Counting the levels of AlHe¹⁴⁺ under −3.125 at R = 4

An electron in ℝ³ has H = −½Δ − 13/r_A − 2/r_B in atomic units, with A and B fixed 4 apart. How many states, not counting spin, lie below E = −3.125?

Intervals for energies are rounded outwards (lower ends down, upper ends up). The percentage comes from the printed numbers.

The united atom, of charge 15, has n < 6 there, or 1 + 4 + 9 + 16 + 25 = 55 states. The classical phase space holds 62.1. None of this is a proof.

With ξ = (r_A+r_B)/4, η = (r_B−r_A)/4 and axial angular momentum ±m, 2r_Ar_B(H + 3.125) splits into
X = −∂(ξ²−1)∂ + m²/(ξ²−1) + 25(ξ²−1) − 60ξ and Y = −∂(1−η²)∂ + m²/(1−η²) + 25(1−η²) − 44η.
Its positive prefactor keeps the number of negative directions, so each pair of eigenvalues with αᵢ + βⱼ < 0 is one level under −3.125, whose united-atom name has l = j+m and n = i+l+1. On Laguerre and Legendre series X and Y are diagonal plus squares. Dropping all squares gives αᵢ ≥ 10(2i+m+1) − m²/4 − 90 and βⱼ ≥ l(l+1) − 44. Keeping the squares among the first N and L coefficients raises these floors, and setting the other coefficients to zero gives ceilings. That brackets the number of levels at each m:
N | L | m=0 | m=1 | m=2 | m=3 | m=4 | m≥5 | states | time
0 | 0 | 0–52 | 0–41 | 0–29 | 0–22 | 0–13 | 0–13 | 0–288 | 1 ms
2 | 3 | 5–45 | 5–33 | 3–23 | 2–13 | 1–7 | 0–2 | 27–201 | 9 ms
3 | 5 | 10–36 | 9–23 | 6–13 | 3–6 | 1–2 | 0 | 48–124 | 10 ms
4 | 7 | 14–24 | 10–15 | 6–9 | 3–4 | 1 | 0 | 54–82 | 10 ms
5 | 9 | 16–19 | 11 | 6 | 3 | 1 | 0 | 58–61 | 20 ms
6 | 12 | 17 | 11 | 6 | 3 | 1 | 0 | 59 | 20 ms

Here are the eigenvalues, each certified to a unit in its last place, and the last β with which each α has a negative sum. All of them grow with m, so the first empty m ends the list.
m = 0: α = −57.1, −44.7, −27.1, −5.7, 18.7, 45.9, …; β = −31.1, −6.4, 15.1, 32.6, 44.0, 50.0, 60.0, …. −57.1 pairs up to 50.0 (1sσ to 6hσ); −44.7 pairs up to 44.0 (2sσ to 6gσ); −27.1 pairs up to 15.1 (3sσ to 5dσ); −5.7 pairs up to −6.4 (4sσ, 5pσ); 18.7 pairs up to −31.1 (5sσ).
m = 1: α = −52.7, −37.1, −17.4, 5.6, 31.5, …; β = −17.9, 5.3, 25.0, 40.3, 50.2, 60.0, …. −52.7 pairs up to 50.2 (2pπ to 6hπ); −37.1 pairs up to 25.0 (3pπ to 5fπ); −17.4 pairs up to 5.3 (4pπ, 5dπ); 5.6 pairs up to −17.9 (5pπ).
m = 2: α = −47.7, −29.4, −7.8, 16.8, …; β = −4.5, 17.2, 35.3, 49.0, …. −47.7 pairs up to 35.3 (3dδ to 5gδ); −29.4 pairs up to 17.2 (4dδ, 5fδ); −7.8 pairs up to −4.5 (5dδ).
m = 3: α = −42.1, −21.7, 1.8, …; β = 9.3, 29.6, 46.3, …. −42.1 pairs up to 29.6 (4fφ, 5gφ); −21.7 pairs up to 9.3 (5fφ).
m = 4: α = −36.2, −13.8, …; β = 23.6, 42.7, …. −36.2 pairs up to 23.6 (5gγ).
m = 5: α = −30.0, …; β = 38.4, …. No sum is negative.
That makes exactly 17 + 2×(11 + 6 + 3 + 1) = 59 states.

Compared with the united atom, 6hπ, 6hσ and 6gσ have sunk below −3.125. As 59 > 55, merging the nuclei, which does bound the ground state from below, fails for excited ones. The last level in is 6gσ, in [−3.181, −3.180], and the first out is 6hδ, in [−3.042, −3.041]. Phase space was 5.3% too high.

At R = 2, X's last terms become 6.25(ξ²−1) − 30ξ, and Y's 6.25(1−η²) − 22η.
m = 0: α = −37.06, −29.23, −20.88, −9.25, 4.99, 21.44, …; β = −14.39, −0.03, 11.70, 19.99, 26.28, 35.13, 46.55, …. −37.06 pairs up to 35.13 (1sσ to 6hσ); −29.23 pairs up to 26.28 (2sσ to 6gσ); −20.88 pairs up to 19.99 (3sσ to 6fσ); −9.25 pairs up to −0.03 (4sσ, 5pσ); 4.99 pairs up to −14.39 (5sσ).
m = 1: α = −36.6, −26.9, −16.1, −2.9, 12.5, …; β = −6.4, 6.8, 17.3, 25.8, 35.0, 46.5, …. −36.6 pairs up to 35.0 (2pπ to 6hπ); −26.9 pairs up to 25.8 (3pπ to 6gπ); −16.1 pairs up to 6.8 (4pπ, 5dπ); −2.9 pairs up to −6.4 (5pπ).
m = 2: α = −35.4, −24.1, −11.5, 3.1, …; β = 2.0, 14.3, 24.6, 34.8, 46.5, …. −35.4 pairs up to 34.8 (3dδ to 6hδ); −24.1 pairs up to 14.3 (4dδ, 5fδ); −11.5 pairs up to 2.0 (5dδ).
m = 3: α = −33.9, −21.1, −7.0, …; β = 11.1, 23.0, 34.3, …. −33.9 pairs up to 23.0 (4fφ, 5gφ); −21.1 pairs up to 11.1 (5fφ).
m = 4: α = −32.1, −17.9, …; β = 21.1, 33.5, …. −32.1 pairs up to 21.1 (5gγ).
m = 5: α = −30.0, …; β = 32.5, …. No sum is negative.
That makes exactly 18 + 2×(12 + 7 + 3 + 1) = 64 states. From R = 4, the list gains 6hδ, 6gπ and 6fσ.

At R = 8, X's last terms become 100(ξ²−1) − 120ξ, and Y's 100(1−η²) − 88η.
m = 0: α = −105.8, −74.0, −37.2, 3.6, 47.9, 95.5, …; β = −64.9, −20.1, 21.1, 58.2, 90.3, 101.4, 115.0, …. −105.8 pairs up to 101.4 (1sσ to 6hσ); −74.0 pairs up to 58.2 (2sσ to 5fσ); −37.2 pairs up to 21.1 (3sσ to 5dσ); 3.6 pairs up to −20.1 (4sσ, 5pσ); 47.9 pairs up to −64.9 (5sσ).
m = 1: α = −91.2, −56.7, −17.8, 24.8, 70.9, …; β = −41.6, 1.5, 40.7, 75.6, 104.6, …. −91.2 pairs up to 75.6 (2pπ to 5gπ); −56.7 pairs up to 40.7 (3pπ to 5fπ); −17.8 pairs up to 1.5 (4pπ, 5dπ); 24.8 pairs up to −41.6 (5pπ).
m = 2: α = −76.2, −39.3, 1.6, 46.0, …; β = −18.1, 23.1, 60.4, 92.8, …. −76.2 pairs up to 60.4 (3dδ to 5gδ); −39.3 pairs up to 23.1 (4dδ, 5fδ); 1.6 pairs up to −18.1 (5dδ).
m = 3: α = −61.0, −21.9, 20.9, …; β = 5.5, 45.0, 80.1, …. −61.0 pairs up to 45.0 (4fφ, 5gφ); −21.9 pairs up to 5.5 (5fφ).
m = 4: α = −45.6, −4.4, …; β = 29.3, 66.9, …. −45.6 pairs up to 29.3 (5gγ).
m = 5: α = −30.0, …; β = 53.3, …. No sum is negative.
That makes exactly 16 + 2×(10 + 6 + 3 + 1) = 56 states. From R = 4, the list loses 6hπ and 6gσ.